Weighted clusters for the spin-3/2 Heisenberg model on the square-octagon lattice, J = (1, 0.3)

Spins 3/2 sit on the infinite square-octagon lattice (4.8²). Its 2D cell has four sites (A1 to A4), and A4(0,−1) is A4 shifted by (0,−1) cells. Each cell's six bonds form two symmetry classes:
class 1, J₁ = 1: A1–A2, A1–A3, A2–A4, A3–A4 (making squares)
class 2, J₂ = 0.3: A1–A4(0,−1), A2–A3(1,0) (making dimers)
H = Σ J Sᵢ·Sⱼ counts each bond once, with ħ = 1. Bound the ground-state energy per site, e.

Bounds are rounded outwards (lower ones down, upper ones up). Gaps and percentages come from the printed numbers.

Let c₁, c₂ be the means of ⟨S·S⟩ over each class. Then e = c₁ + 0.15 c₂. Adding angular momenta shows 2c₁ ≥ −6 on a two-arm star (A1, A2, A3) and 2c₁ + c₂ ≥ −33/4 on a three-arm star (A1, A2, A3, A4(0,−1)). Multiplying by 0.35 and 0.15 and summing gives e ≥ −3.3375.

Any state bounds e from above. These repeat a unit along the given cell vectors, perhaps with commuting or disjoint gates on top, so that interval arithmetic can evaluate them on the infinite lattice.
optimized unit | repeated by | e ≤
eight unentangled spins | (1,1) (1,−1) | −2.5875 + 10⁻⁶
eight spins with 12 commuting gates exp(−iθSᶻSᶻ), one a bond, in local axes | (1,1) (1,−1) | −2.9534
one 8-site cluster | (1,1) (1,−1) | −3.0841
two 8-site clusters joined by six 2-site gates | (2,0) (0,2) | −3.0988

For Anderson's cluster bound, spread one cell's total couplings, 4 for c₁ and 0.6 for c₂, over the matching terms in a cluster, to make an operator W. Averaged over its symmetry copies, ⟨W⟩ = 4e in the ground state, so e ≥ λ/4 for its lowest eigenvalue λ. The weights can be tuned, and other terms added with weights that cancel over equivalent places, since neither changes that average. These are five of 18 clusters tried with tuned weights, each the best trade-off of bound and simplicity in its size range, except IV, picked as a weaker contrast:
I, A1 with its three neighbours: A1, A4(0,−1), A2, A3
II, A1 with its three neighbours and one further site: A1, A4(0,−1), A2, A3, A4
III, A1 with its three neighbours and two further sites: A1, A4(0,−1), A2, A3, A4, A1(0,1)
IV, a class-2 bond with its four neighbours: A1, A4(0,−1), A2, A3, A2(0,−1), A3(0,−1)
V, a class-1 square with its four neighbours: A1, A2, A4, A3, A1(0,1), A2(−1,0), A3(1,0), A4(0,−1)

The table has certified lower bounds on e, with the number of free weights in brackets. The gap is from a row's best bound to the best trial state's energy, relative to that energy's magnitude, 3.0988.
cluster | sites | bonds by class | equal weights | tuned weights | added pair terms | added four-site terms | gap | seconds
I | 4 | 2+1 | −3.2607 | none free | none free | none free | 5.2% | <0.1
II | 5 | 4+1 | −3.2447 | −3.2241 (1) | −3.2241 (4) | none free | 4.0% | 0.1
III | 6 | 4+2 | −3.1965 | none free | −3.1920 (2) | none free | 3.0% | 0.4
IV | 6 | 4+1 | −3.2607 | none free | none free | none free | 5.2% | <0.1
V | 8 | 4+4 | −3.1920 | none free | none free | not run | 3.0% | 3
On III, tuned weights close none of the gap from −3.1965, added pair terms 4.6% and added four-site terms none. The 5 sites of II beat the 6 of IV by 0.0366.

Number the sites of III from 1 to 6. Each row's terms share its weight evenly.
for | terms | weight
c₁ | 1–3, 1–4, 3–5, 4–5 | 4
c₂ | 1–2, 5–6 | 0.6
For total Sᶻ = 1, 2, 3, 4, 5, W's lowest levels are −12.7857, −12.7857, −12.7857, −11.1593, −8.7578, and no other sector goes below the least of them. Interval Cholesky factorization proves W ≥ −12.7858, so e ≥ −3.1965.

That optimum still tells apart operators that the lattice makes equivalent. Added terms equalize the set below, the best of up to four tried, using one of the two further free weights.
added terms | mean beforehand | weight
S·S on 1–5 | 2.222 | −1.1
S·S on 3–4 | 2.250 | 1.1
The two earlier weights are now 4, 0.6. With this rounding, W ≥ −12.7683, so e ≥ −3.1921, a gain of 0.0044. The table's −3.1920 comes from a separate certificate, with both free weights tuned to seven decimals.

The best lower bound is the table's entry for III with added pair terms, whose certificate isn't printed. So −3.1920 ≤ e ≤ −3.0988, which is 0.5113 to 0.6045 below the unentangled state's −2.5875. Quantum Monte Carlo on 1024 sites at temperature 1/20 gives an uncertified −3.1132 ± 0.0006, 85% of the way from the lower bound to the upper.
uncertified mean | optimum of cluster III | best trial state | difference × coefficient in e
c₁ | −2.8935 | −2.8616 | 0.0319
c₂ | −1.9893 | −1.5822 | 0.0611
The last column adds up to 0.0930, which differs from cluster III's gap of 0.0932 owing to rounding.

Reusing cluster III, without added terms, at other values of J₂ gives these bounds, beside its uncertified means:
J₂ | e ≥ | c₁ | c₂
−0.3 | −3.1727 | −2.91 | 1.73
−0.1 | −3.0273 | −2.98 | 1.00
0.1 | −3.0292 | −2.97 | −1.10
0.5 | −3.4210 | −2.82 | −2.40
0.7 | −3.6719 | −2.76 | −2.60
1.1 | −4.2193 | −2.65 | −2.85
Used as a trial state at another J₂, the original ground state has energy e + (0.5 c₂)(J₂ − 0.3), which can't be below that row's bound. Since e ≤ −3.0988, J₂ = 1.1 gives c₂ ≥ (−4.2193 + 3.0988)/0.4 ≥ −2.802 and J₂ = 0.1 gives c₂ ≤ (−3.0292 + 3.0988)/(−0.1) ≤ −0.696.